The Hartree–Fock weight in HPO, from energy moments

HPO lies in the yz plane, with z pointing from P to O and H on the +y side. It has P–H = 1.48 Å, P–O = 1.50 Å and ∠HPO = 105°. Ĥ is the Coulomb Hamiltonian of 12 electrons (12 more are frozen) in 9 orbitals: 6a′² 7a′² 8a′² 9a′² 2a″² 10a′² of Hartree–Fock (RHF) in cc-pVDZ, and the 3 virtual combinations closest to the STO-3G space. Its rounded integrals define a finite-basis problem, not the continuum one. Energies are in mEh, with totals counted from E(RHF) = −416.140 Eh. The Fock levels are 6a′ −1333 (77% on O), 7a′ −779 (55% on P), 8a′ −597 (58% on O), 9a′ −540 (69% on O), 2a″ −497 (70% on O), 10a′ −392 (45% on P), 3a″ 122 (70% on P), 11a′ 391 (57% on P) and 12a′ 514 (66% on P). Percentages are uncertified weights of orbitals on atoms and, below, of vectors in excitations i → a of the RHF determinant (only the largest are listed).

ψ is the lowest of 1316 ¹A′ states (in Cs), with energy E₀. Bound w = |⟨Φ|ψ⟩|², for the RHF determinant Φ, from its Lanczos coefficients a_k (diagonal) and b_k, which encode its energy moments, and a sharp floor under the second level. Bounds are rounded outwards. Widths are taken from the printed bounds; other table entries, intermediate steps and diagnostics use unrounded values.

As exceptions, (V/D)², the share of the variance and the share of the slack come from the printed numbers.

The second ¹A′ level (74% 2a″ → 3a″), rounded down, is β = 254. A verified Cholesky factorization of Ĥ − β plus a rank-one term proves that only ψ lies below it (this step needs the whole matrix, and is not timed below). So w is Φ's whole weight below 254. These are the heaviest excitations in ψ, each with the norm V and mean energy D of its part of ĤΦ, and the first-order weight (V/D)² (all uncertified):
excitation | coupling V | energy D | (V/D)² | weight in ψ
2a″² → 3a″² | 134 | 722 | 0.034 | 0.023
9a′ 2a″ → 3a″ 12a′ | 126 | 1167 | 0.012 | 0.0062
10a′² → 11a′² | 73 | 1050 | 0.0048 | 0.0048
8a′ 2a″ → 3a″ 12a′ | 101 | 1202 | 0.0071 | 0.0037
2a″ → 3a″ | 0 | – | 0 | 0.0034

Their V² make up 36% of the variance, b₁² = 368.71². With a₁ = 0, Cantelli's inequality gives w ≥ 254²/(254² + 368.71²) ≈ 0.321. Next, a₂ = 1761.83, so the Ritz values are 880.915 ∓ √(880.915² + 368.71²) = −74.05 and 1835.88. As E₀ is below the first, averaging (Ĥ − 1835.88)² in Φ gives w ≤ (368.71² + 1835.88²)/1909.93² ≈ 0.962 (Gauss). For the other side, the pivots of the Lanczos matrix minus β start from d₁ = −254, with d₂ = 1761.83 − 254 + 368.71²/254 = 2043.1. Closing the chain with a* = β + b₂²/d₂ = 254 + 891.26²/2043.1 = 642.8 makes β an eigenvalue, with the levels −149.6, 254 and 2300.2 (Gauss–Radau) and the lowest eigenvector (1, −0.4057, 0.4563). No spectrum with these moments has less weight below β (Chebyshev–Markov–Stieltjes), so w ≥ 1/(1 + 0.4057² + 0.4563²) ≈ 0.728.

Repeating this for 10 steps (7 ms to find a_k and b_k), the lowest levels also enclose E₀ (Lehmann, Ritz). The last column uses the uncertified w = 0.92642:
k | a_k | b_k | d_k | a* | E₀ ≥ | E₀ ≤ | w ≥ | w ≤ | width/(1 − w)
1 | 0 | 369 | −254 | −281 | −535.3 | 0 | 0.321 | 1 | 9.2
2 | 1762 | 891 | 2043 | 643 | −149.6 | −74.0 | 0.728 | 0.962 | 3.2
3 | 2941 | 1546 | 2298 | 1294 | −106.6 | −85.7 | 0.858 | 0.945 | 1.2
4 | 4007 | 2090 | 2713 | 1865 | −96.6 | −89.0 | 0.899 | 0.938 | 0.53
5 | 4688 | 2338 | 2824 | 2191 | −93.5 | −90.3 | 0.915 | 0.933 | 0.24
6 | 4687 | 2183 | 2496 | 2162 | −92.4 | −91.0 | 0.9214 | 0.9303 | 0.12
7 | 4900 | 2426 | 2737 | 2405 | −91.94 | −91.34 | 0.9243 | 0.9289 | 0.063
8 | 4486 | 2140 | 2081 | 2455 | −91.79 | −91.51 | 0.9255 | 0.9279 | 0.033
9 | 4495 | 2067 | 2039 | 2349 | −91.73 | −91.59 | 0.9260 | 0.9273 | 0.018
10 | 4368 | 2247 | 2018 | 2755 | −91.699 | −91.640 | 0.92624 | 0.92687 | 0.0086

At k = 3, 79% of the slack is in the lower bound, whose spectrum puts 0.11 at 254. The true second level has 0.0053, and the heaviest excited levels have 0.0053 at 255 (74% 2a″ → 3a″), 0.0050 at 594 (46% 2a″² → 3a″²) and 0.0028 at 1033 (12% 8a′ 2a″ → 3a″ 12a′), uncertified. Lowering β to 81 or −23 would leave w ≥ 0.691 or 0.261. Knowing E₀ = −91.68 would give Eckart's w ≥ 254/345.68 ≈ 0.734, and Gordon's w ≤ 1/(1 + (91.68/368.71)²) ≈ 0.942, and then [0.895, 0.933] at k = 2, [0.917, 0.930] at k = 3 and [0.9233, 0.9280] at k = 4.

Varying P–O, with new orbitals each time:
P–O | b₁ | a₂ | b₂ | β | w ≥ (Cantelli) | w at k = 2 | w later | heaviest excitation
1.30 Å | 351 | 2032 | 996 | 372 | 0.529 | [0.835, 0.973] | [0.9471, 0.9509] at k = 6 | 1.3% 2a″² → 3a″²
1.50 Å | 369 | 1762 | 891 | 254 | 0.321 | [0.728, 0.962] | [0.9243, 0.9289] at k = 7 | 2.3% 2a″² → 3a″²
1.80 Å | 391 | 1411 | 777 | 111 | 0.074 | [0.475, 0.938] | [0.8683, 0.8716] at k = 10 | 4.7% 2a″² → 3a″²
2.00 Å | 380 | 1242 | 734 | 32 | 0.007 | [0.264, 0.927] | [0.7489, 0.7517] at k = 12 | 7.8% 2a″ → 3a″
2.40 Å | 261 | 1223 | 517 | −47 | none | [0, 0.960] | [0.1465, 0.1506] at k = 15 | 46% 2a″ 10a′ → 3a″ 11a′

So w falls at each step from 1.30 Å to 2.40 Å.